A quantum dot of 23 unit cubes in four layers

Layer 1:
· · · · ·
· · · · ·
· · A B C
· · · · ·
· · · · ·

Layer 2:
· · · · ·
· · · · ·
D E F · ·
G H · · ·
· · · · ·

Layer 3:
· I J · ·
· K L M N
· O P Q R
S T U · ·
· · V · ·

Layer 4:
· · · · ·
· · · W ·
· · · · ·
· · · · ·
· · · · ·

Layers are stacked along z, with x to the right and y up the page. Bound the lowest eigenvalue λ of the continuum −∇² in the union of A to W, with ψ = 0 on its surface. Is the seven-point finite-difference eigenvalue a bound here?

Bounds are rounded outwards (lower ones down, upper ones up). Gaps come from the printed bounds.

Enlarging the dot lowers λ, so the enclosing 5×5×4 box gives λ ≥ π²(1/25 + 1/25 + 1/16) ≥ 1.406. The ball of the same volume 23, with a radius just under 1.7642, lies lower too (Faber–Krahn), so λ ≥ π²/1.7642² ≥ 3.171. Along a wall-to-wall chord of length ℓ, the kinetic energy is at least π²/ℓ² per unit probability. Summed over the axis-parallel chords through a point, 1/ℓ² is 1/25 + 1/16 + 1/9 = 769/3600 in P; 1/16 + 1/16 + 1/4 = 3/8 in O; 1/16 + 1/9 + 1/4 = 61/144 in T; 1/16 + 1/4 + 1/4 = 9/16 in M; 1/9 + 1/4 + 1/4 = 11/18 in E; 1/4 + 1/4 + 1/4 = 3/4 in G and H; and no less in A, B, C, D, F, I, J, K, L, N, Q, R, S, U, V and W. So λ ≥ 769π²/3600 ≥ 2.108.

A plane section, which costs at least its own lowest level (certified separately), can replace two of the chords. Each cube then pays for its section and for the chord normal to it.

normal | sections and their lower bounds | a cheapest cube | λ ≥
x | EHIKOT 4.69; AFJLPUV 7.88; DGS, MQW 9.58; NR 12.33; B, C 19.73 | K: 4.69 + π²/16 | 5.30
y | ABCDEFOPQR 4.27; GHSTU 4.69; KLMNW 8.03; IJ 12.33; V 19.73 | P: 4.27 + π²/25 | 4.66
z | IJKLMNOPQRSTUV 2.13; DEFGH 4.69; ABC 10.96; W 19.73 | P: 2.13 + π²/9 | 3.22

The inscribed 2×4×1 box IJKLOPTU gives λ ≤ 21π²/16 ≤ 12.96. A better trial state mixes the normalized ground states of four boxes, each extended by zero: u₁ on IJKLOPTU (2×4×1, level 12.96), u₂ on DEGH (2×2×1, level 14.81), u₃ on EFOP (2×1×2, level 14.81) and u₄ on EHOT (1×2×2, level 14.81). Where they overlap, (∫uᵢuⱼ, ∫∇uᵢ·∇uⱼ) is (0.347, 1.94) for u₁u₃; (0.216, 1.21) for u₁u₄; (0.114, 0.283) for u₂u₃; (0.360, 2.67) for u₂u₄ and u₃u₄. These are rounded to the safe side, and ψ = 5u₁ + 2u₂ + 4u₃ + 3u₄ has ∫ψ² ≥ 89.144 and ∫|∇ψ|² ≤ 968.038, so λ ≤ 10.86.

Hersch's method gives each shared face its own number p, and adds p∫ψ² over that face to the energy on one side and −p∫ψ² on the other, which changes nothing in total. Each cube then separates into intervals with these Robin coefficients at their ends (∞ at walls), and λ is at least the lowest cube's level. The table gives each interval's two coefficients and its ground state, with rounded constants and coordinates measured within the cube, and adds up the exact levels, each rounded down.

cube | x ends: ground state | y | z | level ≥
A | (∞, 3.4): sin(2.51x) | (∞, ∞): sin(πy) | (∞, −2.9): sinh(2.88z) | 6.28 + 9.86 − 8.31 = 7.83
B | (−3.4, 3.5): sinh(3.40(1−x) + 2.1) | (∞, ∞): sin(πy) | (∞, ∞): sin(πz) | −11.56 + 9.86 + 9.86 = 8.16
C | (−3.5, ∞): sinh(3.49(1−x)) | (∞, ∞): sin(πy) | (∞, ∞): sin(πz) | −12.21 + 9.86 + 9.86 = 7.51
D | (∞, −1.7): sinh(1.55x) | (−0.9, ∞): sin(0.542(1−y)) | (∞, ∞): sin(πz) | −2.42 + 0.29 + 9.86 = 7.73
E | (1.7, 1): cos(1.46x − 0.86) | (0.5, ∞): sin(1.84(1−y)) | (∞, −0.2): sin(1.43z) | 2.13 + 3.37 + 2.05 = 7.55
F | (−1, ∞): (1−x) | (∞, ∞): sin(πy) | (2.9, −1.5): sinh(1.45z + 0.55) | 9.86 − 2.09 = 7.77
G | (∞, −1.2): sinh(0.790x) | (∞, 0.9): sin(1.99y) | (∞, 1.1): sin(2.06z) | −0.63 + 3.97 + 4.24 = 7.58
H | (1.2, ∞): sin(2.09(1−x)) | (∞, −0.5): sin(1.17y) | (∞, −0.3): sin(1.35z) | 4.37 + 1.35 + 1.82 = 7.54
I | (∞, −0.6): sin(1.05x) | (−1.9, ∞): sinh(1.80(1−y)) | (∞, ∞): sin(πz) | 1.10 − 3.24 + 9.86 = 7.72
J | (0.6, ∞): sin(1.88(1−x)) | (−2.4, ∞): sinh(2.36(1−y)) | (∞, ∞): sin(πz) | 3.53 − 5.56 + 9.86 = 7.83
K | (∞, 0): sin(πx/2) | (−2.1, 1.9): cosh(2.10(1−y) + 1.5) | (∞, ∞): sin(πz) | 2.46 − 4.43 + 9.86 = 7.89
L | (0, 0.9): cos(0.827x) | (−1.7, 2.4): sinh(1.68(1−y) + 0.87) | (∞, ∞): sin(πz) | 0.68 − 2.82 + 9.86 = 7.72
M | (−0.9, 2.4): sinh(0.666(1−x) + 0.29) | (−0.3, ∞): sin(1.35(1−y)) | (∞, 3.5): sin(2.52z) | −0.45 + 1.82 + 6.34 = 7.71
N | (−2.4, ∞): sinh(2.36(1−x)) | (0.7, ∞): sin(1.92(1−y)) | (∞, ∞): sin(πz) | −5.56 + 3.68 + 9.86 = 7.98
O | (∞, 0.5): sin(1.84x) | (0.1, 2.1): sin(1.15(1−y) + 0.50) | (0.2, ∞): sin(1.69(1−z)) | 3.37 + 1.33 + 2.85 = 7.55
P | (−0.5, 2.3): sin(0.634(1−x) + 0.27) | (1.4, 1.7): cos(1.56y − 0.73) | (1.5, ∞): sin(2.17(1−z)) | 0.40 + 2.43 + 4.72 = 7.55
Q | (−2.3, 1.8): cosh(2.31(1−x) + 1.0) | (∞, 0.3): sin(1.74y) | (∞, ∞): sin(πz) | −5.32 + 3.03 + 9.86 = 7.57
R | (−1.8, ∞): sinh(1.68(1−x)) | (∞, −0.7): sin(0.921y) | (∞, ∞): sin(πz) | −2.82 + 0.84 + 9.86 = 7.88
S | (∞, −1.6): sinh(1.43x) | (∞, ∞): sin(πy) | (−1.1, ∞): sinh(0.553(1−z)) | −2.04 + 9.86 − 0.31 = 7.51
T | (1.6, 1.2): cos(1.50x − 0.82) | (∞, −0.1): sin(1.50y) | (0.3, ∞): sin(1.74(1−z)) | 2.23 + 2.26 + 3.03 = 7.52
U | (−1.2, ∞): sinh(0.790(1−x)) | (3.5, −1.4): sinh(1.31y + 0.39) | (∞, ∞): sin(πz) | −0.63 − 1.72 + 9.86 = 7.51
V | (∞, ∞): sin(πx) | (∞, −3.5): sinh(3.49y) | (∞, ∞): sin(πz) | 9.86 − 12.21 + 9.86 = 7.51
W | (∞, ∞): sin(πx) | (∞, ∞): sin(πy) | (−3.5, ∞): sinh(3.49(1−z)) | 9.86 + 9.86 − 12.21 = 7.51

Hence λ ≥ 7.51, set by C, S, U, V and W, which beats the planes' 5.30. Subdividing tightens this. Each row below uses the optimal p on its grid for the lower bound, and Rayleigh–Ritz with piecewise triquadratic functions for the upper one. Graded parts grow as 1:3:5 from both ends.

parts per side | numbers p | functions | lower | upper | gap/upper | time
1 | 31 | 63 | 7.58 | 9.10 | 17% | 10 ms
2 equal | 400 | 927 | 7.97 | 8.87 | 10% | 70 ms
4 equal | 3808 | 9471 | 8.33 | 8.78 | 5.1% | 1.0 s
4 graded | 3808 | 9471 | 8.44 | 8.75 | 3.5% | 1.1 s
6 graded | 13536 | 34463 | 8.57 | 8.73 | 1.8% | 11 s

On a box, the seven-point Laplacian always underestimates λ. On this region it gives, in floating point:

spacing | inner points | eigenvalue | verdict
1/2 | 63 | 9.20 | too high
1/3 | 326 | 9.21 | too high
1/4 | 927 | 9.11 | too high
1/6 | 3695 | 8.98 | too high
1/8 | 9471 | 8.91 | too high

So it is not a lower bound here.